Replacing the long-range repulsion in an 11-dot piece of the triangular lattice by a short-range lower bound

The dots, with one orbital each, lie on a triangular grid:

   1       2   3
 4   5   6   7   8
       9  10
            11

The 17 nearest-neighbour bonds are 2–3, 4–5–6–7–8, 9–10–11, 1–4, 1–5, 2–6, 2–7, 3–7, 3–8, 5–9, 6–9, 6–10 and 7–10. The Hamiltonian is H = −t Σ hᵢⱼ + U Σ nᵢ↑nᵢ↓ + Σ Vᵢⱼnᵢnⱼ, where hᵢⱼ = Σσ (c†ᵢσ cⱼσ + h.c.) hops along a bond. Here t = 1 and U = 8, so energies are in units of t. The last sum has each pair of dots once. At r spacings apart, Vᵢⱼ is 3/r rounded to 0.01.

E₀ is the lowest energy of this finite extended Hubbard model with three electrons. How much of the repulsion can a short-range model keep, while staying below it as an operator?

Bounds are rounded outwards (lower ones down, upper ones up), and the uniform repulsion W is rounded down. Errors come from the printed numbers.

Up to one-body terms the repulsion is ½Σᵢⱼ Vᵢⱼnᵢnⱼ, with Vᵢᵢ = U. Some of its rows are:
dot 1: 8.00, 1.50, 1.00, 3.00, 3.00, 1.73, 1.13, 0.83, 1.50, 1.13, 0.83
dot 2: 1.50, 8.00, 3.00, 1.13, 1.73, 3.00, 3.00, 1.73, 1.50, 1.73, 1.13
dot 3: 1.00, 3.00, 8.00, 0.83, 1.13, 1.73, 3.00, 3.00, 1.13, 1.50, 1.13
dot 4: 3.00, 1.13, 0.83, 8.00, 3.00, 1.50, 1.00, 0.75, 1.73, 1.13, 0.87
dot 5: 3.00, 1.73, 1.13, 3.00, 8.00, 3.00, 1.50, 1.00, 3.00, 1.73, 1.13
dot 6: 1.73, 3.00, 1.73, 1.50, 3.00, 8.00, 3.00, 1.50, 3.00, 3.00, 1.50

Put xᵢ = nᵢ − ρᵢ, with ρ = (0.32, 0.22, 0.33, 0.4, 0.27, 0.28, 0.36, 0.24, 0.18, 0.31, 0.09) rounded from the density of H's numerical ground state and adjusted so that Σxᵢ = 0; all eigenvalues below are on such neutral vectors. If V − W is positive semidefinite on them, dropping ½x·(V − W)x can only lower the energy. This is Onsager's argument, and it leaves the repulsion W and a one-body potential. The simpler model's ground state, tried in the full H, also gives an upper bound. A uniform on-site W can be as large as V's least eigenvalue, 3.858, whose charge pattern is (0.13, −0.33, 0.12, 0.09, −0.43, 0.42, 0.25, −0.15, 0.24, −0.55, 0.21). With W = 3.85, the dropped term's mean in H's numerical ground state is spread over V's eigenvectors as follows.

eigenvalue v | ⟨x²⟩ along it | ½(v − 3.85)⟨x²⟩
3.858 | 0.2688 | 0.001
4.028 | 0.2888 | 0.026
4.323 | 0.2576 | 0.061
4.742 | 0.2597 | 0.116
4.989 | 0.3483 | 0.198
5.319 | 0.2509 | 0.184
6.023 | 0.1884 | 0.205
7.549 | 0.1563 | 0.289
9.047 | 0.1186 | 0.308
11.588 | 0.0546 | 0.211

A small semidefinite program then chooses, for each of two ranges, a W that is positive semidefinite on neutral vectors and makes that mean nearly least, and V − W ⪰ 0 is checked exactly after rounding. The table has each entry where some W isn't 0.

dot or pair | V | W on-site | W up to one bond
1 | 8.00 | 4.67 | 6.74
2 | 8.00 | 3.56 | 5.68
3 | 8.00 | 4.57 | 6.28
4 | 8.00 | 4.99 | 6.71
5 | 8.00 | 3.94 | 5.75
6 | 8.00 | 3.68 | 5.48
7 | 8.00 | 4.00 | 5.97
8 | 8.00 | 4.26 | 5.87
9 | 8.00 | 4.33 | 5.28
10 | 8.00 | 3.12 | 5.88
11 | 8.00 | 5.34 | 5.99
1–4 | 3.00 | 0 | 1.93
1–5 | 3.00 | 0 | 1.48
2–3 | 3.00 | 0 | 1.17
2–6 | 3.00 | 0 | 0.80
2–7 | 3.00 | 0 | 1.17
3–7 | 3.00 | 0 | 1.34
3–8 | 3.00 | 0 | 1.27
4–5 | 3.00 | 0 | 1.46
5–6 | 3.00 | 0 | 0.86
5–9 | 3.00 | 0 | 0.71
6–7 | 3.00 | 0 | 1.05
6–9 | 3.00 | 0 | 0.84
6–10 | 3.00 | 0 | 1.03
7–8 | 3.00 | 0 | 1.15
7–10 | 3.00 | 0 | 1.00
9–10 | 3.00 | 0 | 0.98
10–11 | 3.00 | 0 | 1.26

Each interacting model's energy is certified by Cholesky factorization in every spin sector, in about 0.03 s. The best determinant found gives −3.341, which is 0.306 above the last row's upper bound. Errors are measured from that bound, as shares of this correlation energy.

W | largest eigenvalue of V − W | dropped term's mean in H's state | Σ⟨nᵢ↑nᵢ↓⟩ in the simpler model | E₀ ≥ | E₀ ≤ | lower bound's error
none (Hartree) | 11.59 | 5.819 | 0.28 | −10.416 | −0.073 | 2212%
uniform on-site | 7.74 | 1.599 | 0.06 | −5.410 | −3.412 | 576%
on-site | 7.20 | 1.248 | 0.07 | −5.038 | −3.442 | 455%
up to one bond | 2.61 | 0.351 | 0.05 | −4.011 | −3.634 | 119%
all of V | 0.00 | 0.000 | 0.04 | −3.648 | −3.647 | –

Cutting V off in the fluctuations x, while keeping the one-body potential, isn't safe. Taking U alone or U and the bonds' Vᵢⱼ as W leaves least eigenvalues of −4.14 and −4.28 in V − W, and gives energies of about −0.792 and −3.402, both above E₀.